A donor with mass ratio 2, m = 1: a two-sided bound from Temple's inequality, and the terms that raise the lower bound

An electron moves at distance r from a charge 1 fixed at the origin, and at distance ρ from the z axis. Its mass is 2 along z and 1 across, so throughout, the z terms of ∇² and of products of gradients are divided by 2. E is the lowest level with angular momentum 1 about the z axis. In the crystal's effective atomic units
  H = −∇²/2 + V, with V = −1/r.
The task is to bound E from both sides, without a basis set. Proved bounds are rounded outwards at each step, starting from unrounded values. The window and the final percentages come from the printed energies, and a number after “at most” is rounded up.

The configurations are 0 ≤ ρ ≤ r. The lowest state is unique and has no nodes beyond those that its symmetry forces, so it is χ times a function of r and ρ, where χ = x + iy. As ∇²χ = 0, ∇²(χf) = χΔf, where Δf = ∇²f + 2∇χ·∇f/χ. Then
  |∇r|² = 1/2 + ρ²/(2r²), |∇ρ|² = 1, ∇r·∇ρ = ρ/r, Δr = 4/r − ρ²/(2r³), Δρ = 3/ρ.

Let E₁ be the next level among states of this form, or the start of their continuum if there is none. On these states (H − E)(H − E₁) ≥ 0, as no level lies between. For a trial state with mean ⟨H⟩ < E₁ and variance σ² = ⟨H²⟩ − ⟨H⟩², that gives
  ⟨H⟩ − σ²/(E₁ − ⟨H⟩) ≤ E ≤ ⟨H⟩ (Temple's inequality).
E₁ may be replaced by a proved lower bound that is still above ⟨H⟩, but not by a variational estimate, which is too high. So first bound E₁ from below.

Raising the mass to 2 in every direction can only lower its levels. It is then hydrogen-like, with levels −1/n², and among all states with this symmetry there is one with n = 2 below those with n = 3. This proves E₁ ≥ −1/9 ≥ −0.1112.

So use E₁ ≥ −0.1112. Now take ψ = χP exp(−S). For any function g,
  H(χg exp(−S)) = χ(Wg + ∇S·∇g − Δg/2) exp(−S), with W = V + ΔS/2 − |∇S|²/2.
The variance is the mean square of Hψ/ψ − ⟨H⟩, the deviation of the local energy. Each round shows how much of it lies in a few regions, but chooses its term by scanning a fixed list of 19 terms for P. A constant in a denominator is tried at two values, and the better is used. Terms are ranked by the lower bound that they give. The best term, one of the next four, the one with the lowest ⟨H⟩ and a few drawn at random are shortlisted and optimized more thoroughly, and the best of them is kept. A large variational calculation, which is no part of the proof, is done first to set the regions and the constants, to measure gains and to judge when to stop.
The tables below are only computed. Those of the shortlists use unrounded values, and leave out near-ties with the best. For each state that is kept, P is optimized again after S is rounded, and ⟨H⟩ and σ² are enclosed by quadrature with rigorous error bounds.

Start with S = 0.53r and P = 1. The local energy is
  W = 0.06/r − 0.1325ρ²/r³ − 0.070225 − 0.070225ρ²/r²,
so its mean and variance follow from those of its terms, which are shown rounded:
  term | mean | covariances with the terms so far
  1/r | 0.2650 | 0.02341
  ρ²/r³ | 0.2120 | 0.01873, 0.01926
  ρ²/r² | 0.8000 | 0.00000, 0.01211, 0.04571
Then ⟨H⟩ ≈ −0.13860 and σ² ≤ 5.76×10⁻⁴. Temple's correction is at most 5.76×10⁻⁴/0.0273 ≤ 0.0211, which proves −0.1597 ≤ E ≤ −0.1385.

Round 1. Of four regions, which may overlap, those with the most variance are:
  region | probability | share of σ² | mean deviation there
  r < 2 | 6% | 19% | −0.019
  r > 8 | 8% | 5% | 0.007
  ρ < 1.5 | 5% | 24% | 0.009
With S = αr, some shortlisted terms for P have these values of ∇S·∇g − Δg/2:
  g = r: −2/r + ρ²/(4r³) + α/2 + αρ²/(2r²)
  g = 1/(10 + r²): 9/(2(10 + r²)²) − αr/(10 + r²)² − αρ²/(r(10 + r²)²) − 2r²/(10 + r²)³ − 2ρ²/(10 + r²)³
  g = ρ²/(50 + r²): −4/(50 + r²) + 2αρ²/(r(50 + r²)) + 17ρ²/(2(50 + r²)²) − αrρ²/(50 + r²)² − αρ⁴/(r(50 + r²)²) − 2r²ρ²/(50 + r²)³ − 2ρ⁴/(50 + r²)³
With all the parameters optimized again for each shortlisted term:
  term | its coefficient | ⟨H⟩ | σ² | lower bound
  ρ²/(r(10 + r)) in P | 1.1 | −0.14070 | 1.99×10⁻⁴ | −0.1474
  r in P | no gain (meaning under about 1% of what is left to gain)
  1/(10 + r²) in P | no gain
  ρ²/(2 + r) in P | 0.21 | −0.14133 | 1.05×10⁻⁴ | −0.1448
  ρ²/(50 + r²) in P | 1.8 | −0.14091 | 2.35×10⁻⁴ | −0.1488
Keep ρ²/(2 + r) in P. Rounded, S = 0.66r and P = 1 + 0.2ρ²/(2 + r).
Then ⟨H⟩ ≈ −0.141303 and σ² ≤ 1.09×10⁻⁴. Temple's correction is at most 1.09×10⁻⁴/0.0301 ≤ 0.00363, which proves −0.14494 ≤ E ≤ −0.14130.

Round 2. Of four regions, which may overlap, those with the most variance are:
  region | probability | share of σ² | mean deviation there
  r < 2 | 8% | 42% | −0.008
  r > 8 | 5% | 10% | −0.008
  ρ < 1.5 | 5% | 35% | −0.003
With S = αr, some shortlisted terms for P have these values of ∇S·∇g − Δg/2:
  g = 1/(2 + r): 2/(r(2 + r)²) − ρ²/(4r³(2 + r)²) − α/(2(2 + r)²) − αρ²/(2r²(2 + r)²) − 1/(2(2 + r)³) − ρ²/(2r²(2 + r)³)
  g = ρ⁴/r³: −12ρ²/r³ + 15ρ⁴/r⁵ − 15ρ⁶/(4r⁷) + 5αρ⁴/(2r⁴) − 3αρ⁶/(2r⁶)
  g = ρ⁶/r⁵: −24ρ⁴/r⁵ + 65ρ⁶/(2r⁷) − 35ρ⁸/(4r⁹) + 7αρ⁶/(2r⁶) − 5αρ⁸/(2r⁸)
  g = r²: −9/2 + αr + αρ²/r
With all the parameters optimized again for each shortlisted term:
  term | its coefficient | ⟨H⟩ | σ² | lower bound
  1/(2 + r) in P | −0.20 | −0.141270 | 9.65×10⁻⁵ | −0.14448
  ρ⁴/r³ in P | 0.044 | −0.141442 | 5.56×10⁻⁵ | −0.14328
  r in P | −0.016 | −0.141369 | 1.03×10⁻⁴ | −0.14477
  ρ⁶/r⁵ in P | 0.025 | −0.141443 | 6.82×10⁻⁵ | −0.14370
  r² in P | −0.0056 | −0.141363 | 9.53×10⁻⁵ | −0.14452
Keep ρ⁴/r³ in P, although ρ⁶/r⁵ in P gives a lower ⟨H⟩. Rounded, S = 0.65r and P = 1 + 0.12ρ²/(2 + r) + 0.045ρ⁴/r³.
Then ⟨H⟩ ≈ −0.141432 and σ² ≤ 5.64×10⁻⁵. Temple's correction is at most 5.64×10⁻⁵/0.0302 ≤ 0.00187, which proves −0.14331 ≤ E ≤ −0.14143.

Round 3. Of four regions, which may overlap, those with the most variance are:
  region | probability | share of σ² | mean deviation there
  r < 2 | 8% | 31% | −0.006
  r > 8 | 5% | 17% | −0.007
  ρ < 1.5 | 6% | 33% | −0.004
With S = αr, some shortlisted terms for P have these values of ∇S·∇g − Δg/2:
  g = rρ²: −4r − 4ρ²/r + ρ⁴/(4r³) + αρ⁴/(2r²) + 5αρ²/2
  g = ρ²: 2αρ²/r − 4
  g = ρ²/(10 + r²): −4/(10 + r²) + 2αρ²/(r(10 + r²)) + 17ρ²/(2(10 + r²)²) − αrρ²/(10 + r²)² − αρ⁴/(r(10 + r²)²) − 2r²ρ²/(10 + r²)³ − 2ρ⁴/(10 + r²)³
  g = 1/(50 + r²): 9/(2(50 + r²)²) − αr/(50 + r²)² − αρ²/(r(50 + r²)²) − 2r²/(50 + r²)³ − 2ρ²/(50 + r²)³
  g = ρ⁴: 4αρ⁴/r − 12ρ²
With all the parameters optimized again for each shortlisted term:
  term | its coefficient | ⟨H⟩ | σ² | lower bound
  rρ² in P | 0.00066 | −0.141536 | 4.15×10⁻⁵ | −0.14290
  ρ² in P | 0.0052 | −0.141518 | 4.78×10⁻⁵ | −0.14310
  ρ⁶/r⁵ in P | −0.014 | −0.141428 | 5.43×10⁻⁵ | −0.14322
  ρ²/(10 + r²) in P | −0.17 | −0.141499 | 4.78×10⁻⁵ | −0.14308
  1/(50 + r²) in P | 220 | −0.141630 | 2.34×10⁻⁵ | −0.14240
  ρ⁴ in P | 0.000093 | −0.141568 | 3.41×10⁻⁵ | −0.14269
Keep 1/(50 + r²) in P. Rounded, S = 0.62r and P = 1 + 0.85ρ²/(2 + r) + 0.2ρ⁴/r³ + 230/(50 + r²).
Then ⟨H⟩ ≈ −0.1416353 and σ² ≤ 2.36×10⁻⁵. Temple's correction is at most 2.36×10⁻⁵/0.0304 ≤ 7.77×10⁻⁴, which proves −0.142413 ≤ E ≤ −0.141635.
In one more round, the best term closes less than a fifth of the gap from the last table's best bound to the large calculation's E, so stop here.

The window is 7.8×10⁻⁴ wide, at most 0.55% of the binding energy below the continuum for this symmetry at 0. The large variational calculation gives E ≈ −0.141701 and E₁ ≤ −0.0631 (computed). So 92% of the window lies below E, and a better bound on E₁ could cut Temple's correction by at most 62%.